Bose–Hubbard model on the stacked honeycomb lattice at filling 1

Each site of the infinite stacked honeycomb lattice (honeycomb layers directly above one another) holds any number of bosons, n = b†b. A site has 3 in-plane bonds and 2 interlayer bonds.
H = −Σ_in-plane K_ij − ½ Σ_interlayer K_ij + Σ u_i, with K_ij = b_i†b_j + h.c. and u = 6n(n − 1).
Bound e, the lowest energy per site at mean density ⟨n⟩ = 1.

Bounds and percentage ranges are rounded outwards (lower ends down, upper ends up). Gaps and other percentages come from the printed numbers.

Anderson's bound writes H as a sum of overlapping cluster Hamiltonians h, each at least its lowest level. Single bonds need no chemical potential here. Each h conserves N = Σ n, so small N can be diagonalized (levels at or near the minimum are rounded down, to certified floors). For the tail of large N, h is bounded by a sum of one-site floors, since ±K_ij ≤ n_i + n_j.
An in-plane bond has h = −K₁₂ + ¼(u₁ + u₂). On |1, 1⟩, |2, 0⟩ (symmetrized) it is [0, −2; −2, 3]. For N = 0…2 the lowest levels are 0, −1.0001, −1.0001. For whole n the floor is 1.5n² − 2.5n ≥ 2n − 3 on each end, so h ≥ 2N − 6, which is at least 0 from N = 3 on.
An interlayer bond has 1/2 times the h of an in-plane bond.
So e ≥ 3/2 × (−1.0001) − 0.5001 ≥ −2.001.

For the star of bonds around a site, let h be 0.61u − 2.46n at the centre, plus the mean of 0.31u − 0.84n − 1.5K over its 3 in-plane neighbours, plus the mean of 0.08u − 0.11n − 0.5K over its 2 interlayer neighbours. For N = 0…9 the lowest levels are 0, −2.803, −3.543, −4.06, −4.384, −4.556, −4.6, −4.448, −4.141, −3.69, and none is below −3.087 from there to N = 12. For whole n the floor is 3.66n² − 8.12n ≥ 0.7n − 5.16 on the centre, 0.62n² − 1.4n ≥ 0.7n − 1.72 on each of 3 tips and 0.24n² − 0.545n ≥ 0.7n − 1.575 on each of 2 tips, so h ≥ 0.7N − 13.47, which is at least −4.37 from N = 13 on. The stars add up to H with u replaced by u − 3.41n, so e ≥ 3.41 − 4.6 ≥ −1.190.

Trial states bound e from above. The best Gutzwiller product of one-site states that was found has probabilities P(0), P(1), … ≈ 0.142, 0.721, 0.133, 0.004, <0.001, … with |⟨b⟩| = 0.80. From its unrounded amplitudes, on-site energy 1.7544 and hopping −2.5596 give e ≤ −0.805. Products of clusters of 2 sites, holding 1/3 of the in-plane bonds, give −0.838. Those of 4 sites, holding 1/2 of the in-plane bonds, give −0.856.

In the table, a cluster's bonds first have equal weights within a class, each with its share of its ends. Then each u, n and bond gets its own weight. The chemical potential is optimized for every entry. Sectors up to the listed N are certified one by one, on symmetric states, which hold the lowest level by Perron–Frobenius. Gaps from the reweighted bounds to −0.856 are relative to T = 2.56, the size of the hopping energy in the cluster product.
clusters | sites | N ≤ | states in the largest sector | e ≥ (equal) | e ≥ (reweighted) | gap | seconds
bonds | 2, 2 | 24 | 13 | −2.001 | −2.001 | 45% | 0.2
4-rings | 4 | 8 | 45 | −1.536 | −1.536 | 27% | 0.05
stars | 6 | 13 | 1245 | −1.218 | −1.190 | 13% | 1
two 4-rings on one bond | 6, 6 | 11 | 1120 | −1.369 | −1.264 | 16% | 0.8

Once averaged over the lattice's symmetries, a state has the same ⟨n⟩, ⟨u⟩ and ⟨K⟩ throughout each class, and reweighting exploits that. The optimum of the equally weighted stars has these uncertified averages:
part | averages | its best share of the class's u or K
α: 1 site of degree 5 | ⟨n⟩ = 1.00, ⟨u⟩ = 1.61 | 0.61
β: 3 sites of degree 1 | ⟨n⟩ = 1.00, ⟨u⟩ = 1.27 | 0.31
γ: 2 sites of degree 1 | ⟨n⟩ = 1.00, ⟨u⟩ = 0.99 | 0.08
3 in-plane bonds α–β | ⟨K⟩ = 1.35 | 1.00
2 interlayer bonds α–γ | ⟨K⟩ = 1.18 | 1.00
After reweighting, ⟨u⟩ = 1.47 on sites, ⟨K⟩ = 1.35 on in-plane bonds and ⟨K⟩ = 1.27 on interlayer bonds. Leaving the weights of n or of u unoptimized gives −1.198 or −1.218. With all weights free, also making equivalent sites agree on every P(n) up to n = 4 adds nothing visible. At the reweighted optimum (−1.190) the 6-site cluster has N = 6, and P(n) ≈ 0.120, 0.762, 0.115, 0.003, <0.001, … on a site of degree 5, against 0.138, 0.728, 0.130, 0.004, <0.001, … in the cluster product. Thus −1.190 ≤ e ≤ −0.856, and the Gutzwiller bound is too high by 1.9% to 16% of T.

With the hopping scaled by s, using reweighted stars:
s | e ≥ | Gutzwiller e ≤ | its largest |⟨b⟩|
1/4 | −0.045 | 0.000 | 0
1/2 | −0.222 | 0.000 | 0
3/4 | −0.604 | −0.248 | 0.67
5/4 | −1.910 | −1.498 | 0.86
3/2 | −2.707 | −2.267 | 0.89
2 | −4.423 | −3.934 | 0.93
As e is concave in s, the true hopping energy at s = 1 is at least (−4.423 + 0.856)/1 = −3.567 and at most (−0.856 + 0.222)/0.5 = −1.268.